Seven s and d bosons between the U(5), O(6) and SU(3) limits: the lowest L = 2 level

In the interacting boson model of a nucleus, seven bosons occupy one s and five d states. With n_d the number of d bosons, d̃_m = (−1)^m d_(−m) and T_k = [d† × d̃] coupled to rank k,
H = 25 n_d − Q·Q − T₄·T₄, Q = d†s + s†d̃ − 0.2 (√7/2) T₂,
in units of the quadrupole strength. Bound E, the lowest energy with angular momentum L = 2.

After allowing for any numerical error, bounds are rounded outwards (lower ones down, upper ones up), and gaps come from the printed numbers. In the pair matrices, diagonal elements are rounded down, and the others away from zero.

Q = 0.8 Q′ + 0.2 Q″ mixes generators of O(6) and SU(3), so Q·Q = 0.8 Q′·Q′ + 0.2 Q″·Q″ − 0.28 T₂·T₂. In the labels σ of O(6) and τ of O(5), Q′·Q′ = σ(σ + 4) − τ(τ + 3), while Q″·Q″ = C/2 − 3L(L + 1)/8 with the SU(3) Casimir C = λ² + μ² + λμ + 3λ + 3μ, and T₂·T₂ = [4n_d(n_d + 5) − 4τ(τ + 3) + L(L + 1)]/14. Also T₄·T₄ = 18n_d(n_d + 5)/35 − [3τ(τ + 3) + L(L + 1)]/14. So at L = 2, H = f − 0.8 σ(σ + 4) − 0.1 C, with f = (799/35) n_d − (76/175) n_d² + (327/350) τ(τ + 3) + 699/700, and E is at least the sum of the parts' minima. This L allows τ = 1, 2, 4, 5, 7 with n_d = τ, τ + 2, …, and f is least at n_d = 1, τ = 1. With σ ≤ 7 and C ≤ 14·17 (at λ = 14, μ = 0), E ≥ 27.13 − 61.6 − 23.8 ≥ −58.27. The first two parts both conserve τ, and together are tridiagonal in n_d, since σ(σ + 4) = 7·11 − P†P with P = d̃·d̃ − s². At τ = 1 the diagonal is (−10.47, 19959/700, 2151/28, 94119/700) and the off-diagonal −0.8·(√420, √432, √132), with no eigenvalue below −16.82. Next, τ = 2 has none below 3.74, τ = 4 none below 52.90 and τ = 5 none below 80.99, nor does the remaining τ. So E ≥ −16.82 − 23.8 ≥ −40.62.

H is also a sum over 21 pairs, once one-body terms are shared among 6 partners. On the pair states (s², d²) of spin 0, (sd, d²) of spin 2 and d² of spin 4, the pair Hamiltonian, rounded so that its lowest eigenvalues can only fall, is [−1.6667, −4.4722; −4.4722, 3.6366], [0.855, 0.7484; 0.7484, 6.378] and 7.308, with lowest eigenvalues ≥ −4.2143, 0.7553 and 7.308. So E ≥ 21·(−4.2143) ≥ −88.51. Fixing ⟨L·L⟩ = 6 gives −54.09. That optimum is no state, since its unrounded moments give ⟨|d†s − s†d̃|²⟩ ≈ −12 and ⟨T₃·T₃⟩ ≈ −1.7.

Squares of one-body operators can't be negative, so they can be subtracted from H first, as can any multiple of L·L − 6, which vanishes in this sector. The best choice, rounded, is O₁†·O₁ + 0.904 (L·L − 6), with O₁ = −0.42 d†s + 1.26 s†d̃ + 0.07 (√7/2) T₂. The pair matrices become [−1.7024, −2.1055; −2.1055, 12.3857], [−1.9678, 0.6384; 0.6384, 9.7239] and −2.0106, with lowest eigenvalues ≥ −2.0104, −2.0026 and −2.0106. So E ≥ 21·(−2.0106) ≥ −42.23. Unrounded, the bound is −42.20. Reoptimized, it falls to −48.23 without the squares of rank 2, while any other one kind can be left out to these digits.

The lowest L = 2 states of the three symmetry limits, and diagonalization (64 states), give upper bounds. The relaxations' moments are uncertified.
source | bound on E | ⟨n_d⟩ | ⟨n_d²⟩ | ⟨Q·Q⟩ | ⟨T₄·T₄⟩
U(5) vibrator | ≤ −19.86 | 1.00 | 1.00 | 43.07 | 1.80
O(6) γ-soft rotor | ≤ −12.86 | 2.87 | 10.11 | 73.44 | 11.31
SU(3) rotor | ≤ 21.00 | 4.38 | 20.94 | 69.21 | 19.41
diagonalization | ≤ −30.34 | 1.45 | 2.90 | 62.80 | 3.92
with squares (40 ms) | ≥ −42.20 | 0.83 | 2.95 | 60.17 | 2.85
pairs and L·L (20 ms) | ≥ −54.09 | 1.06 | 7.39 | 73.89 | 6.57
So −40.62 ≤ E ≤ −30.34, with the lower bound from the tridiagonal matrices. Relative to the quadrupole energy 62.80, the gaps are 44% for the separate Casimirs, 16% for the tridiagonal bound, 38% for pairs with ⟨L·L⟩ fixed and 19% with squares. Those last two fix only the mean of L·L, and mixing 1/35 of the true L = 14 level into the L = 0 one meets that at the energy (1/35)·153.47 + (34/35)·(−46.92) ≈ −41.19, which no positivity condition could exclude.

Two lower bounds and the upper bound, for even L up to 8:
L | tridiagonal | with squares | E ≤
0 | −59.02 | −47.43 | −46.92
2 | −40.62 | −42.20 | −30.34
4 | −17.73 | −29.54 | −9.09
6 | 9.27 | −9.63 | 16.35
8 | 40.08 | 17.54 | 45.60
E(2) − E(0) lies between 6.30 and 17.09, and the ratio [E(4) − E(0)]/[E(2) − E(0)] between 1.73 and 6.01.